Exactly solvable pieces for the spin-1/2 Heisenberg model on a partly diamond-decorated CdSO₄ net, J = (2/3, 1, 1/4)

Spins 1/2 sit on the infinite CdSO₄ net with each bond of one kind replaced by a bonded pair of sites, each joined to both its ends. Its 3D cell has six sites (A1, A2, B1 to B4), and A1(1,0,0) is A1 shifted by (1,0,0) cells. Each cell's twelve bonds form three symmetry classes:
class 1, J₁ = 2/3: A1–A1(1,0,0), A2–A2(0,1,0) (original bonds, making chains)
class 2, J₂ = 1: A1–B1, A1–B2, A1–B3, A1–B4, A2–B1, A2–B2(0,0,−1), A2–B3(0,0,−1), A2–B4 (making one-dimensional strands)
class 3, J₃ = 1/4: B1–B4, B2–B3 (making dimers)
H = Σ J Sᵢ·Sⱼ counts each bond once, with ħ = 1. Bound the ground-state energy per site, e.

Decimal bounds are rounded outwards (lower ones down, upper ones up). Gaps and percentages come from the printed numbers.

Let cₖ be the mean of ⟨S·S⟩ over class k. The classes have 1/3, 4/3 and 1/3 bonds per site, so e = (2/9)c₁ + (4/3)c₂ + (1/12)c₃. An operator inequality on a small piece, averaged over its symmetry copies, constrains c₁, c₂ and c₃ in any state. Minimizing e under such constraints gives a lower bound. A piece's sites are numbered as listed, and a sum of spins shares its letter with its quantum number.

Single bonds allow −3/4 ≤ c₁, c₂, c₃ ≤ 1/4, so e ≥ −59/48, with the optimum c = (−3/4, −3/4, −3/4).

Stars.
(a) On the three-arm star {B1, A1, A2, B4}, K = S₂+S₃+S₄ and T = S₁+K give S₁·K = (1/2)T(T+1) − (1/2)K(K+1) − 3/8, with minimum −5/4 at (K, T) = (3/2, 1) (next −3/4 at (1/2, 0), then 1/4 at (1/2, 1)). Its bonds 1–2, 1–3 (class 2) and 1–4 (class 3) give 2c₂ + c₃ ≥ −5/4, which the last optimum's −9/4 violates.
(b) On the four-arm star {A1, B1, B2, B3, B4}, K = S₂+S₃+S₄+S₅ and T = S₁+K give S₁·K = (1/2)T(T+1) − (1/2)K(K+1) − 3/8, with minimum −3/2 at (K, T) = (2, 3/2) (next −1 at (1, 1/2), then 0 at (0, 1/2)). Its four bonds of class 2 give 4c₂ ≥ −3/2, which the last optimum's −3 violates.
(c) On the six-arm star {A1, B1, B2, B3, B4, A1(1,0,0), A1(−1,0,0)}, K = S₂+…+S₇ and T = S₁+K give S₁·K = (1/2)T(T+1) − (1/2)K(K+1) − 3/8, with minimum −2 at (K, T) = (3, 5/2) (next −3/2 at (2, 3/2), then −1 at (1, 1/2)). Its bonds 1–6, 1–7 (class 1) and 1–2, 1–3, 1–4, 1–5 (class 2) give 2c₁ + 4c₂ ≥ −2, which the last optimum's −9/2 violates.
By (a), (b) and (c), e = (1/12)(2c₂ + c₃) + (13/72)(4c₂) + (1/9)(2c₁ + 4c₂) ≥ −5/48 − 13/48 − 2/9 = −43/72, now at c = (−1/4, −3/8, −1/2).

Simplices.
(d) On the triangle {A2, B1, B4}, T = S₁+S₂+S₃ gives S₁·S₂ + S₁·S₃ + S₂·S₃ = (1/2)T(T+1) − 9/8, with minimum −3/4 at T = 1/2 (next 3/4 at 3/2). Its bonds 1–2, 1–3 (class 2) and 2–3 (class 3) give 2c₂ + c₃ ≥ −3/4, which the last optimum's −5/4 violates.
By (b), (c) and (d), e = (13/72)(4c₂) + (1/9)(2c₁ + 4c₂) + (1/12)(2c₂ + c₃) ≥ −13/48 − 2/9 − 1/16 = −5/9, now at c = (−1/4, −3/8, 0).

Complete multipartite pieces gain nothing, as c = (−1/4, −3/8, 0) still satisfies the one inequality kept for these pieces: 4c₂ ≥ −2, from equal weights on the square {A1, A2, B1, B4} (opposite corners first).

Pieces with weighted inner bonds.
(e) On the bow tie {A1, B1, B4, B2, B3}, K = S₂+S₃, L = S₄+S₅, M = K+L and T = S₁+M give 2S₁·M + S₄·S₅ + S₂·S₃ = T(T+1) − M(M+1) + (1/2)L(L+1) + (1/2)K(K+1) − 9/4, with minimum −5/2 at (K, L, M, T) = (0, 1, 1, 1/2) and (1, 1, 2, 3/2) (next −3/2 at (0, 0, 0, 1/2) and (1, 1, 1, 1/2)), up to swapping like groups of sites. Its bonds 1–2, 1–3, 1–4, 1–5 (class 2) and 2–3, 4–5 (class 3), counted with their weights, give 8c₂ + 2c₃ ≥ −5/2, which the last optimum's −3 violates.
By (b), (c) and (e), e = (5/36)(4c₂) + (1/9)(2c₁ + 4c₂) + (1/24)(8c₂ + 2c₃) ≥ −5/24 − 2/9 − 5/48 = −77/144, now at c = (−1/4, −3/8, 1/4).

Trial states give upper bounds.
Put B1, B2, B3 and B4 down and A1 and A2 up, reversing with each step along the first or second axis. Then 2 of 2, 8 of 8 and 0 of 2 bonds are antiparallel, so c = (−1/4, −1/4, 1/4) and e ≤ −53/144 < −0.3680.
On each antiparallel bond of class 2, with i up and j down, now apply exp(−2iθ SˣᵢSʸⱼ), and write s = sin θ, u = cos θ. These gates commute, and a partner of spin S shortens a site's mean spin by u^(2S). Summing 2S over a site's partners gives m = 4 (A1, A2) and 2 (B1, B2, B3, B4). With g = uᵐ⁻¹, a gated bond's ⟨S·S⟩ is multiplied by gᵢgⱼ + s(gᵢ + gⱼ), and any other's by u^(2S) for each partner that its ends don't share:
  c₁ = −(1/4)u⁸
  c₂ = −(1/4)u⁴ − (1/4)su − (1/4)su³
  c₃ = 1/4
At s = 0.31, c ≈ (−0.16689, −0.34454, 0.25) and e ≤ −0.4756.
Or isolate the braced square {A1, A2, B1, B4} and the bond {B2, B3}, repeated in every cell. Rotation-averaged ground states make all other bonds vanish. On {A1, A2, B1, B4}, K = S₁+S₂, L = S₃+S₄ and T = K+L give K·L + (1/4)S₃·S₄ = (1/2)T(T+1) − (3/8)L(L+1) − (1/2)K(K+1) − 3/16, with minimum −31/16 at (K, L, T) = (1, 1, 0). So e ≤ (−31/16 − 3/16)/6 = −17/48 < −0.3541.

Each row keeps the pieces above it, except in the last column. Gaps run from the exact fractions above to the −0.4756 of the gated state, relative to its magnitude.
pieces added | inequalities kept for these pieces (the strongest for each left side) | e ≥ | gap | e ≥ from these and single bonds
single bonds | 6 | −1.2292 | 158% | −1.2292
stars | 8 | −0.5973 | 26% | −0.5973
simplices | 1 | −0.5556 | 17% | −0.8125
complete multipartite pieces | 1 | −0.5556 | 17% | −0.8959
pieces with weighted inner bonds | 16 | −0.5348 | 12% | −0.5348
The last column also rests on:
  4c₁ + 8c₂ + 2c₃ ≥ −7/2, from weights 2 (1–2, 1–3, 1–4, 1–5, 1–6, 1–7) and 1 (4–5, 6–7) on the 7-site piece {A1, A1(1,0,0), A1(−1,0,0), B1, B4, B2, B3}
  for simplices, e = (2/9)c₁ + (7/12)(−c₃) + (2/3)(2c₂ + c₃) ≥ −1/6 − 7/48 − 1/2 = −13/16
  for complete multipartite pieces, e = (2/9)c₁ + (1/12)c₃ + (1/3)(4c₂) ≥ −1/6 − 1/16 − 2/3 = −43/48
  for pieces with weighted inner bonds, e = (1/4)(−c₃) + (1/9)(8c₂ + 2c₃) + (1/18)(4c₁ + 8c₂ + 2c₃) ≥ −1/16 − 5/18 − 7/36 = −77/144
Of the inequalities kept in all rows together, 19 aren't printed above, as no bound in the table needs them.

So −0.5348 ≤ e ≤ −0.4756. The gated state leaves slack 0.1218 in (b), 0.2881 in (c) and 0.2437 in (e). Multiplied by 5/36, 1/9 and 1/24, that is 29%, 54% and 17% of the gap of 0.0592. With e ≤ −0.4756, single bonds and the lettered inequalities force −0.463 ≤ c₁ ≤ 0.017; −0.375 ≤ c₂ ≤ −0.268; c₃ ≥ −0.176. Separable pairs have c₂ ≥ −1/4, so there are entangled bonds in class 2.